Jaynes–Cummings–Hubbard model on the chain at filling 1

Each site of the infinite chain holds any number of photons a, and one two-level atom with lowering operator σ, so that n = a†a + σ†σ counts excitations. A site has 2 neighbours.
H = −Σ_⟨ij⟩ K_ij + Σ u_i, with K_ij = a_i†a_j + h.c. and u = −15σ†σ − 30(a†σ + σ†a).
Bound e, the lowest energy per site at mean density ⟨n⟩ = 1.

Bounds and percentage ranges are rounded outwards (lower ends down, upper ends up), and the tail's coefficients down. Gaps and other percentages come from the printed numbers.

Anderson's bound writes H as a sum of overlapping cluster Hamiltonians h, each at least its lowest level. A chemical potential handles the density: replacing u by v = u + 15n shifts e by 15. Each h conserves N = Σ n, so small N can be diagonalized (levels at or near the minimum are rounded down, to certified floors). For the tail of large N, h is bounded by a sum of one-site floors, since ±K_ij ≤ n_i + n_j, and a tangent to the lower polariton, −15/2 − √(225/4 + 900n), gives u ≥ −2809/91 − (900/91)n.
A bond has h = −K₁₂ + ½(v₁ + v₂). On |σ, σ⟩, |a, σ⟩, |a, a⟩, |aσ, 0⟩, |a², 0⟩ (symmetrized) it is [0, −15√2, 0, 0, 0; −15√2, 15/2, −15√2, −1, 0; 0, −15√2, 15, 0, −2; 0, −1, 0, 15/2, −15√2; 0, 0, −2, −15√2, 15]. For N = 0…4 the lowest levels are 0, −12.098046, −23.5014632, −23.418896, −22.570342. For whole n the floor is (283/182)n − 15.435 ≥ 1.5n − 15.435 on each end, so h ≥ 1.5N − 30.87, which is at least −23.37 from N = 5 on. So e ≥ −15 − 23.5014632 ≥ −38.501464.

Trial states bound e from above. The best Gutzwiller product of one-site states that was found has n = 1. On-site energy −38.423292 and hopping 0 give e ≤ −38.423292. Products of clusters of 2 sites, holding 1/2 of the bonds, give −38.442876. A pair gas starts from n = 1 everywhere, each site in its lowest state, with energy −38.423292. Exciting a bond to the normalized first-order correction to its two sites costs Δ = 26.3516, with matrix element τ = 1.01633. Let ψ be the square root of a distribution that excites disjoint bonds with weight y² each, y = 0.038. As ψ ≥ 0 and no off-diagonal element of H is positive, other hops can be dropped, and a bond that is excited with probability w adds at most w(Δ − 2τ/y). The monomer–dimer recursion gives w ≥ 0.00143777. With 1 bond per site that adds at most −0.039020, so e ≤ −38.462312. Matrix-product states of bond dimension 2, 4, 8 and 12 give −38.442969, −38.462604, −38.462605 and −38.462605.

In the table, a cluster's bonds first have equal weights within a class, each with its share of its ends. Then each u, n and bond gets its own weight. The chemical potential is optimized for every entry. Sectors up to the listed N are certified one by one, on symmetric states, which hold the lowest level by Perron–Frobenius. A star is all the bonds at one site. An asterisk means that the tail's floor is reached, so a higher N could do better. Gaps from the reweighted bounds to −38.462605 are relative to T = 0.0789, the size of the hopping energy in the matrix-product state.
clusters | sites | N ≤ | states in the largest sector | e ≥ (equal) | e ≥ (reweighted) | gap | seconds
bonds | 2 | 18 | 37 | −38.501464 | −38.501464 | 49% | 0.05
stars | 3 | 8 | 137 | −38.477720 | −38.467553* | 6.3% | 0.2
4 consecutive sites | 4 | 10 | 1370 | −38.471821 | −38.466016* | 4.3% | 0.5
5 consecutive sites | 5 | 13 | 19690 | −38.469438 | −38.465114* | 3.2% | 5

For the 5 consecutive sites, leaving the weights of n, of u or of the bonds unoptimized gives −38.467109, −38.468244 or −38.465540. With all weights free, also making equivalent sites agree on every P(n) up to n = 4 gives −38.462676. Thus −38.462676 ≤ e ≤ −38.462605, and the Gutzwiller bound is too high by 49% to 50% of T.

With the hopping scaled by s, using reweighted 4 consecutive sites (the Gutzwiller bound stays at −38.423292):
s | e ≥
1/4 | −38.425950
1/2 | −38.433913
3/4 | −38.447209
5/4 | −38.489221 (limited by the tail)
3/2 | −38.516660 (limited by the tail)
2 | −38.591487 (limited by the tail)
As e is concave in s, the true hopping energy at s = 1 is at least (−38.489221 + 38.462605)/0.25 = −0.106464 and at most (−38.462605 + 38.447209)/0.25 = −0.061584.